Li₃Be¹²⁺ as a T, lowest π state: a lower bound from the local energy of a combination of Slater functions

An electron moves around these fixed nuclei, with positions (x, y, z) in bohr:
  1: charge 4 at (−0.19, 0, 0)
  2: charge 3 at (0.81, 0, 0)
  3: charge 3 at (−0.19, 1, 0)
  4: charge 3 at (−0.19, −1, 0)
E is the lowest level that is odd in z. In atomic units, without the constant repulsion between the nuclei, H = −∇²/2 + V, where V is the sum over the nuclei of −(charge)/(distance from the nucleus). The lowest such state is χ = z times a positive function, as it has no nodes beyond those that its symmetry forces. Since ∇²χ = 0, ∇²(χf) = χΔf, where Δf = ∇²f + 2∇χ·∇f/χ.
A variational calculation with many Gaussians gives E ≈ −9.43 (computed). The task is to prove a lower bound without a basis set.

Terms that are alike share a coefficient, and are written as sums:
  Σ is over all the nuclei
  Σ_A is over nucleus 1
  Σ_B is over nucleus 2
  Σ_C is over nuclei 3 and 4
  Σ_K is over the pair (1, 2), 1.0 apart
  Σ_L is over the pairs (1, 3) and (1, 4), 1.0 apart
  Σ_M is over the pairs (2, 3) and (2, 4), 1.4 apart
  Σ_T is over the triples (1, 2, 3) and (1, 2, 4)
Inside a sum, a, b and d are the electron's distances from the first, second and third nucleus. So |∇a| = 1 and Δa = 4/a, and c = ∇a·∇b is the cosine of the angle between the directions to the two nuclei. Also r² = x² + y² + z².

For a positive function P, which may have cusps but no kink across a surface, the local energy of φ = χP is
  W = Hφ/φ = V − ΔP/(2P).
For any state ψ of this symmetry, integration by parts gives ⟨ψ|H − W|ψ⟩ = ∫|∇ψ − ψ∇φ/φ|²/2 ≥ 0, so E ≥ inf W (Barta's inequality). If P is a linear combination of fixed functions, W ≥ a given bound is one linear constraint on the coefficients for each point, so the best bound comes from linear programs, and needs no integrals. Only a few constraints are active. Adding a multiple of f to P changes W at the rate ((V − W)f − Δf/2)/P. The sum of these rates, weighted by the active constraints' Lagrange multipliers, is the rate at which the best bound starts to change, so it gives the coefficient's sign. The exception is an f that outgrows P far away, as a negative coefficient would then make P negative. Limits are for ε → 0⁺. Where W diverges, the constraint is that its leading coefficient is not negative, and the rates are those of that coefficient. The rates use the printed coefficients. Multipliers and optimized values are only computed. The multipliers add up to 1, apart from those where W diverges, and negligible ones are left out. “Proved” means that P > 0 and W ≥ the bound were verified for all configurations by interval arithmetic on boxes, with 1/r as a coordinate far away, and with each pole bounded through its coefficient. Proved bounds are rounded down, and the gaps and their percentages come from the bounds and E as printed.

Far away, W tends to −k²/2 if P falls off as exp(−kr), so the bound can only approach E if k ≤ √(−2E) ≈ 4.34. Start with equal orbitals on all the nuclei, P = Σ(exp(−3.7a)). At a nucleus, W has a pole with coefficient 7.4/P minus the charge. For one nucleus of each kind:
  nucleus 1: P ≈ 1.074, coefficient 2.890
  nucleus 2: P ≈ 1.035, coefficient 4.150
  nucleus 3: P ≈ 1.031, coefficient 4.177
No pole is negative, and E ≥ −12.9 is proved, which leaves a gap of 3.5 to the computed E. W is lowest at (0.2, 0.4, 0), 0.56 from nucleus 1, which is constraint (1).

Each new term comes from a scan of simple ones, with exponents and constants sized from the variational calculation. Every candidate in turn is added, with all the coefficients roughly optimized, and is set aside if that fails or makes them very large. One of the rest is picked by how close its bound comes to the computed E, with a penalty for a long formula. The other candidates shown are sampled afterwards, favouring those that gain, but leaving out any that beat it or nearly tie. Pairs of the candidates shown are tried too, though some may be skipped. A pair is kept only if it looks clearly better than those tried that include the term picked and have no tiny coefficient. The search also tries dropping a term that it added earlier. These tries are reported only when they are adopted.

Round 1. About 120 candidates are tried for a term βf, including these:
  f = exp(−3.7√(2 + r²)), Δf = (13.69r²/(2 + r²) + 3.7r²/((2 + r²)√(2 + r²)) − 18.5/√(2 + r²)) exp(−3.7√(2 + r²)).
  f = exp(−6√(0.5 + r²)), Δf = (36r²/(0.5 + r²) + 6r²/((0.5 + r²)√(0.5 + r²)) − 30/√(0.5 + r²)) exp(−6√(0.5 + r²)).
  f = exp(−3.7√(0.5 + r²)), Δf = (13.69r²/(0.5 + r²) + 3.7r²/((0.5 + r²)√(0.5 + r²)) − 18.5/√(0.5 + r²)) exp(−3.7√(0.5 + r²)).
  f = Σ_K(exp(−1.85a − 1.85b)), Δf = Σ_K((−7.4/a − 7.4/b + 6.845(1 + c)) exp(−1.85a − 1.85b)).
  f = Σ_A(exp(−3.7a)), Δf = Σ_A((13.69 − 14.8/a) exp(−3.7a)).
  f = Σ_B(a² exp(−3.7a)), Δf = Σ_B((10 − 29.6a + 13.69a²) exp(−3.7a)). It outgrows P far away, so β ≥ 0.
With all the coefficients optimized again:
  f | rate at (1) | best β | bound
  exp(−3.7√(2 + r²)) | 0.012 | 27 | −12.6
  exp(−6√(0.5 + r²)) | 0.17 | 35 | −11.5
  exp(−3.7√(0.5 + r²)) | 0.63 | 7.1 | −11.4
  Σ_K(exp(−1.85a − 1.85b)) | 1.4 | 2.3 | −11.8
  Σ_A(exp(−3.7a)) | 0.79 | 2.2 | −12.5
  Σ_B(a² exp(−3.7a)) | −0.090 | no gain (meaning under about 1% of what is left to gain)
Keep exp(−3.7√(0.5 + r²)), so that P = Σ(exp(−3.7a)) + β exp(−3.7√(0.5 + r²)).
With β = 7, E ≥ −11.37 is proved, which leaves a gap of 1.9.
At the optimum, the active constraint is:
  (1) (−0.17, 0.49, 0), 0.49 from nucleus 1: multiplier 1

Round 2. About 120 candidates are tried for a term γf, including these:
  f = z² exp(−3.7√(0.5 + r²))/(0.5 + r²), Δf = (6/(0.5 + r²) − 33.3z²/((0.5 + r²)√(0.5 + r²)) − 18z²/(0.5 + r²)² + 13.69r²z²/(0.5 + r²)² + 18.5r²z²/((0.5 + r²)²√(0.5 + r²)) + 8r²z²/(0.5 + r²)³) exp(−3.7√(0.5 + r²)).
  f = Σ_A(exp(−3.7a)).
  f = Σ_A(a exp(−3.7a)), Δf = Σ_A((4/a − 22.2 + 13.69a) exp(−3.7a)). It outgrows P far away, so γ ≥ 0.
  f = Σ_A(a exp(−6a)), Δf = Σ_A((4/a − 36 + 36a) exp(−6a)).
  f = Σ_L((b − a) exp(−3.7b)), Δf = Σ_L((−4/a + 4/b − 14.8(b − a)/b + 7.4(c − 1) + 13.69(b − a)) exp(−3.7b)).
  f = Σ_L(b exp(−3.7a)), Δf = Σ_L((4/b − 14.8b/a + 13.69b − 7.4c) exp(−3.7a)). It outgrows P far away, so γ ≥ 0.
With all the coefficients optimized again:
  f | rate at (1) | best γ | bound
  z² exp(−3.7√(0.5 + r²))/(0.5 + r²) | −0.25 | −4.9 | −10.42
  Σ_A(exp(−3.7a)) | 0.22 | 0.35 | −11.33
  Σ_A(a exp(−3.7a)) | 0.0068 | no gain
  Σ_A(a exp(−6a)) | 0.13 | 0.77 | −11.29
  Σ_L((b − a) exp(−3.7b)) | 1.8 | 0.63 | −10.65
  Σ_L(b exp(−3.7a)) | −0.96 | no gain
Keep z² exp(−3.7√(0.5 + r²))/(0.5 + r²), so that P = Σ(exp(−3.7a)) + β exp(−3.7√(0.5 + r²)) + γz² exp(−3.7√(0.5 + r²))/(0.5 + r²).
With γ = −4.9 and β = 9.8, E ≥ −10.44 is proved, which leaves a gap of 1.0.

Round 3. About 120 candidates are tried for a term δf, including these:
  f = Σ_K(exp(−1.85a − 1.85b)/(a + b)), Δf = Σ_K((−7.4/(a(a + b)) − 7.4/(b(a + b)) + 6.845(1 + c)/(a + b) − 4/(a(a + b)²) − 4/(b(a + b)²) + 7.4(1 + c)/(a + b)² + 4(1 + c)/(a + b)³) exp(−1.85a − 1.85b)).
  f = Σ_T((a + b + d) exp(−1.3a − 1.3b − 1.3d)).
  f = Σ_M(exp(−5a − 5b)), Δf = Σ_M((−20/a − 20/b + 50 + 50c) exp(−5a − 5b)).
  f = Σ_K(a² exp(−3.7b)), Δf = Σ_K((10 − 14.8a²/b + 13.69a² − 14.8ac) exp(−3.7b)). It outgrows P far away, so δ ≥ 0.
  f = Σ_B(exp(−6a)), Δf = Σ_B((36 − 24/a) exp(−6a)).
  f = Σ_L((b − a) exp(−3.7b)).
With all the coefficients optimized again:
  f | best δ | bound
  Σ_K(exp(−1.85a − 1.85b)/(a + b)) | −0.41 | −10.41
  Σ_T((a + b + d) exp(−1.3a − 1.3b − 1.3d)) | no gain
  Σ_M(exp(−5a − 5b)) | 25 | −10.41
  Σ_K(a² exp(−3.7b)) | no gain
  Σ_B(exp(−6a)) | −0.42 | −10.41
  Σ_L((b − a) exp(−3.7b)) | 0.63 | −10.08
Keep Σ_L((b − a) exp(−3.7b)), so that P = Σ(exp(−3.7a)) + β exp(−3.7√(0.5 + r²)) + γz² exp(−3.7√(0.5 + r²))/(0.5 + r²) + δ Σ_L((b − a) exp(−3.7b)).
With δ = 0.63, γ = −3.3 and β = 8.7, E ≥ −10.09 is proved, which leaves a gap of 0.66.

Round 4. So far k = 3.7. Try other values in P = Σ(exp(−ka)) + β exp(−k√(0.5 + r²)) + γz² exp(−k√(0.5 + r²))/(0.5 + r²) + δ Σ_L((b − a) exp(−kb)), optimizing the coefficients for each:
  k = 3.1: −10.90
  k = 3.4: −10.30
  k = 3.7: −10.08
  k = 4: −10.25
  k = 4.3: −10.71
So k stays at 3.7.

Round 5. About 120 candidates are tried for a term ηf, including these:
  f = Σ_M((a − b) exp(−3.7a)), Δf = Σ_M((4/a − 14.8(a − b)/a − 4/b + 7.4(c − 1) + 13.69(a − b)) exp(−3.7a)).
  f = Σ_M(ab exp(−3a − 3b)), Δf = Σ_M((4a/b + 4b/a − 6a(3 + c) − 6b(3 + c) + 2c + 18ab(1 + c)) exp(−3a − 3b)).
  f = Σ_K((b² − a²) exp(−6b)), Δf = Σ_K((24a²/b − 48b − 36a² + 24ac + 36b²) exp(−6b)).
  f = Σ_C(exp(−3.7a)/(1 + a)), Δf = Σ_C((−14.8/(a(1 + a)) + 13.69/(1 + a) − 4/(a(1 + a)²) + 7.4/(1 + a)² + 2/(1 + a)³) exp(−3.7a)).
  f = Σ_K(exp(−1.85a − 1.85b)).
With all the coefficients optimized again:
  f | best η | bound
  Σ_M((a − b) exp(−3.7a)) | 0.22 | −9.84
  Σ_M(ab exp(−3a − 3b)) | 3.6 | −9.92
  Σ_K((b² − a²) exp(−6b)) | 0.42 | −10.02
  Σ_C(exp(−3.7a)/(1 + a)) | no gain
  Σ_K(exp(−1.85a − 1.85b)) | 0.98 | −10.05
Keep Σ_M((a − b) exp(−3.7a)), so that P = Σ(exp(−3.7a)) + β exp(−3.7√(0.5 + r²)) + γz² exp(−3.7√(0.5 + r²))/(0.5 + r²) + δ Σ_L((b − a) exp(−3.7b)) + η Σ_M((a − b) exp(−3.7a)).
With η = 0.22, δ = 0.63, γ = −2.7 and β = 8.4, E ≥ −9.85 is proved, which leaves a gap of 0.42.

So far, P = Σ(exp(−3.7a)) + 8.4 exp(−3.7√(0.5 + r²)) − 2.7z² exp(−3.7√(0.5 + r²))/(0.5 + r²) + 0.63 Σ_L((b − a) exp(−3.7b)) + 0.22 Σ_M((a − b) exp(−3.7a))
gives E ≥ −9.85. The gap is 4.5% of the binding energy, −E.

The search went further. Those steps are left out, as each gained little or was not proved, but they did lead to a better bound. The best one proved is E ≥ −9.77, which leaves a gap of 0.34, and comes from
  P = Σ(exp(−3.7a)) + 8.1 exp(−3.7√(0.5 + r²)) − 2.4z² exp(−3.7√(0.5 + r²))/(0.5 + r²) + 0.63 Σ_L((b − a) exp(−3.7b)) + 0.238 Σ_M((a − b) exp(−3.7a)) + 7 Σ_M(exp(−5a − 5b)) − 10x² exp(−3.7√(2 + r²))/(2 + r²).